Choosing moments to bound the energy of a seven-site cluster with 11 bonds in the Hubbard model

The seven sites have one orbital each, and the 11 bonds are 1–2–3–4–5–6, 1–6, 1–7, 2–6, 3–7, 4–7 and 5–7. The Hamiltonian is H = −t Σ hᵢⱼ + Σ εᵢnᵢ + U Σ nᵢ↑nᵢ↓, where hᵢⱼ = Σσ (c†ᵢσ cⱼσ + h.c.) hops along a bond. Here t = 1 and U = 8, so energies are in units of t. The site energy εᵢ is 3 on site 4, and 0 elsewhere.

E₀ is the lowest energy of this finite lattice model with nine electrons. Which of 10 families of constraints raise a lower bound on it most cheaply?

Bounds are rounded outwards (lower ones down, upper ones up), and in the table of candidates, shares between 1.5% and 2% are rounded down. Unless stated otherwise, gaps and percentages come from the printed numbers.

The one-electron levels are −2.948, −1.087, −0.618, 0.195, 1.618, 2.199 and 3.641, so nine free electrons leave an open shell, with one in the orbital at 1.618, at a total of −7.30. With the interaction, the best determinant found gives E₀ ≤ 14.2376, and a Lanczos vector of spin 1/2 over 735 determinants gives E₀ ≤ 13.3652. Their difference, 0.8724, serves as the correlation energy.

A ground state chosen with total Sᶻ = ½ makes the matrix ⟨A†B⟩ positive semidefinite for A, B in any list of operators, and has ⟨A†(Σnᵢ − 9)⟩ = ⟨A†(Sᶻ − ½)⟩ = 0, so the least ⟨H⟩ under these conditions is a lower bound. The first list has 1, cᵢσ, nᵢ, nᵢ↑nᵢ↓, cᵢ↑cᵢ↓, the spins Sᵢ and their adjoints. Averaging over the symmetry (2↔6, 3↔5) leaves 178 unknown moments, and the bound is 10.1808. No state has the optimal moments found. They make site 4 empty, single and double with probabilities p₀ = 0.000, p₁ = 1.000 and p₂ = 0.000, for which Cauchy–Schwarz limits √(⟨h₃₄⟩² + ⟨h₄₅⟩² + ⟨h₄₇⟩²) to √(8p₁)(√p₀ + √p₂) = 0.00, yet they have √(0.859² + 0.859² + 0.521²) = 1.32.

At site 1 the equations of motion are
  [c₁↑, H] = −c₂↑ − c₆↑ − c₇↑ + 8n₁↓c₁↑,
  [n₁↓c₁↑, H] = 8n₁↓c₁↑ − (n₁↓c₂↑ − S⁻₁c₂↓ + c†₂↓c₁↑c₁↓) − (n₁↓c₆↑ − S⁻₁c₆↓ + c†₆↓c₁↑c₁↓) − (n₁↓c₇↑ − S⁻₁c₇↓ + c†₇↓c₁↑c₁↓).
They suggest some of these 10 candidates, each taken together with adjoints, spin-rotated images and i ↔ j:
- Hubbard operators: nᵢ↓cᵢ↑ on the 7 sites
- spin-flip hops: c†ᵢ↑cⱼ↓ on the 11 bonds
- triplet pairs: cᵢ↑cⱼ↑ on the 11 bonds
- spin-dressed electrons: Sᶻᵢcⱼ↑ + S⁻ᵢcⱼ↓ on the 11 bonds
- pair-dressed holes: c†ⱼ↓cᵢ↑cᵢ↓ on the 11 bonds
- spin twists: Sᵢ×Sⱼ on the 11 bonds
- assisted hops: Σσ (nᵢ,−σ − ½)c†ᵢσ cⱼσ on the 11 bonds
- distant spin dressings: Sᶻᵢcₖ↑ + S⁻ᵢcₖ↓ on the 10 pairs i, k two bonds apart
- two-site density matrices: ρ ⪰ 0 on the 11 bonds
- three-site density matrices: ρ ⪰ 0 on the 18 connected triples

Each round tries every candidate left. The table gives the share of the remaining gap that it closes, and in brackets the moments that it adds. Of those that close at least 2% and a third of the round's largest share, the best per added moment is kept. A row ends when its family is kept. We stop after six rounds. Figures for sets whose bounds aren't printed use unrounded values.

candidate | round 1 | round 2 | round 3 | round 4 | round 5 | round 6
Hubbard operators | 64% (74)
spin-flip hops | 2% (328) | 0% (302) | 1.7% (251) | 1% (210) | 0.3% (111) | 0.2% (111)
triplet pairs | 1% (127) | 0% (114) | 0% (114) | 0% (114) | 0% (52) | 0% (52)
spin-dressed electrons | 0% (391) | 67% (456)
pair-dressed holes | 32% (325) | 6% (413) | 11% (690) | 12% (863) | 22% (620)
spin twists | 0% (95) | 0% (95) | <0.1% (81) | <0.1% (58) | <0.1% (30) | <0.1% (30)
assisted hops | 38% (465) | 18% (419) | 3% (401) | 4% (353) | 5% (158) | 3% (158)
distant spin dressings | 0% (332) | 15% (397) | 31% (685)
two-site density matrices | 34% (40) | 13% (0) | 5% (0) | 6% (0) | 0% (0) | 0% (0)
three-site density matrices | 71% (1682) | 55% (1608) | 30% (1342) | 25% (1230)

round | added | moments | largest block | seconds for the kept set | E₀ ≥ | gap/correlation energy
1 | Hubbard operators | 252 | 14 | 0.05 | 12.2156 | 132%
2 | spin-dressed electrons | 708 | 23 | 0.6 | 12.9860 | 43%
3 | distant spin dressings | 1393 | 34 | 2.6 | 13.1018 | 30%
4 | three-site density matrices | 2623 | 34 | 15 | 13.1684 | 23%
5 | pair-dressed holes | 3243 | 47 | 18 | 13.2124 | 18%
6 | assisted hops | 3401 | 47 | 17 | 13.2170 | 17%

The spin-dressed electrons work together with the Hubbard operators: they raise the bound by under 0.001 in round 1, but by 0.7704 in round 2. Once the spin-dressed electrons are in, the gain from three-site density matrices falls from 0.635 to 0.114. Leaving one family out of the final set multiplies its gap by 2.1 (Hubbard operators), 2.3 (spin-dressed electrons), 1.40 (distant spin dressings), 1.46 (three-site density matrices), 1.26 (pair-dressed holes) and 1.03 (assisted hops).

Here are some uncertified moments of the optima found, beside the symmetry-averaged trial state's. Spin correlations are left out where the energy needn't fix them yet.

moment | round 1 | round 2 | round 6 | trial state
⟨n₁⟩ | 1.263 | 1.335 | 1.345 | 1.377
⟨n₂⟩ | 1.315 | 1.316 | 1.302 | 1.278
⟨n₃⟩ | 1.357 | 1.314 | 1.314 | 1.301
⟨n₄⟩ | 1.066 | 1.052 | 1.060 | 1.075
⟨n₇⟩ | 1.327 | 1.353 | 1.363 | 1.389
⟨n₁↑n₁↓⟩ | 0.272 | 0.347 | 0.356 | 0.390
⟨n₂↑n₂↓⟩ | 0.321 | 0.330 | 0.320 | 0.304
⟨n₃↑n₃↓⟩ | 0.367 | 0.327 | 0.328 | 0.318
⟨n₄↑n₄↓⟩ | 0.083 | 0.082 | 0.082 | 0.078
⟨n₇↑n₇↓⟩ | 0.338 | 0.370 | 0.380 | 0.409
⟨h₁₂⟩ | 0.673 | 0.571 | 0.553 | 0.539
⟨h₁₇⟩ | 0.715 | 0.881 | 0.842 | 0.887
⟨h₂₃⟩ | 0.876 | 0.861 | 0.854 | 0.932
⟨h₂₆⟩ | 0.663 | 0.665 | 0.692 | 0.754
⟨h₃₄⟩ | 0.628 | 0.536 | 0.465 | 0.313
⟨S₁·S₂⟩ | – | −0.007 | 0.012 | 0.014
⟨S₁·S₇⟩ | – | −0.208 | −0.194 | −0.205
⟨S₂·S₃⟩ | – | −0.209 | −0.214 | −0.294
⟨S₂·S₆⟩ | – | −0.041 | −0.068 | −0.091

The mean occupations per one-electron orbital, each rounded on its own, are:

level | round 1 | round 2 | round 6 | trial state
−2.948 | 1.994 | 1.945 | 1.938 | 1.922
−1.087 | 1.939 | 1.878 | 1.890 | 1.937
−0.618 | 1.960 | 1.857 | 1.802 | 1.727
0.195 | 1.371 | 1.579 | 1.589 | 1.725
1.618 | 0.577 | 0.577 | 0.524 | 0.366
2.199 | 0.380 | 0.334 | 0.378 | 0.344
3.641 | 0.778 | 0.830 | 0.879 | 0.979

With the multipliers checked in interval arithmetic, the families kept give 13.2170 ≤ E₀ ≤ 13.3652. For other values of U, here is the bracket with the first list and Hubbard operators, and the share of it that one more family closes. Families that would need 1800 moments or more in the original model are left out.

U | −8 | −2 | 1 | 2 | 4 | 16
E₀ ≤ | −35.872 | −13.841 | −4.207 | −1.242 | 4.263 | 29.880
E₀ ≥ | −36.953 | −14.112 | −4.252 | −1.400 | 3.624 | 28.489
spin-flip hops | 1% | 2% | 0% | 0.3% | 1% | 0%
triplet pairs | 0% | 0% | 0% | 0% | 0% | 0%
spin-dressed electrons | 22% | 47% | 67% | 69% | 69% | 70%
pair-dressed holes | 24% | 45% | 42% | 38% | 20% | 4%
spin twists | 0% | 0% | 0% | 0% | 0% | 0%
assisted hops | 5% | 0.2% | 0.1% | 0.2% | 8% | 37%
distant spin dressings | 4% | 14% | 27% | 25% | 18% | 12%
two-site density matrices | 33% | 44% | 38% | 37% | 19% | 20%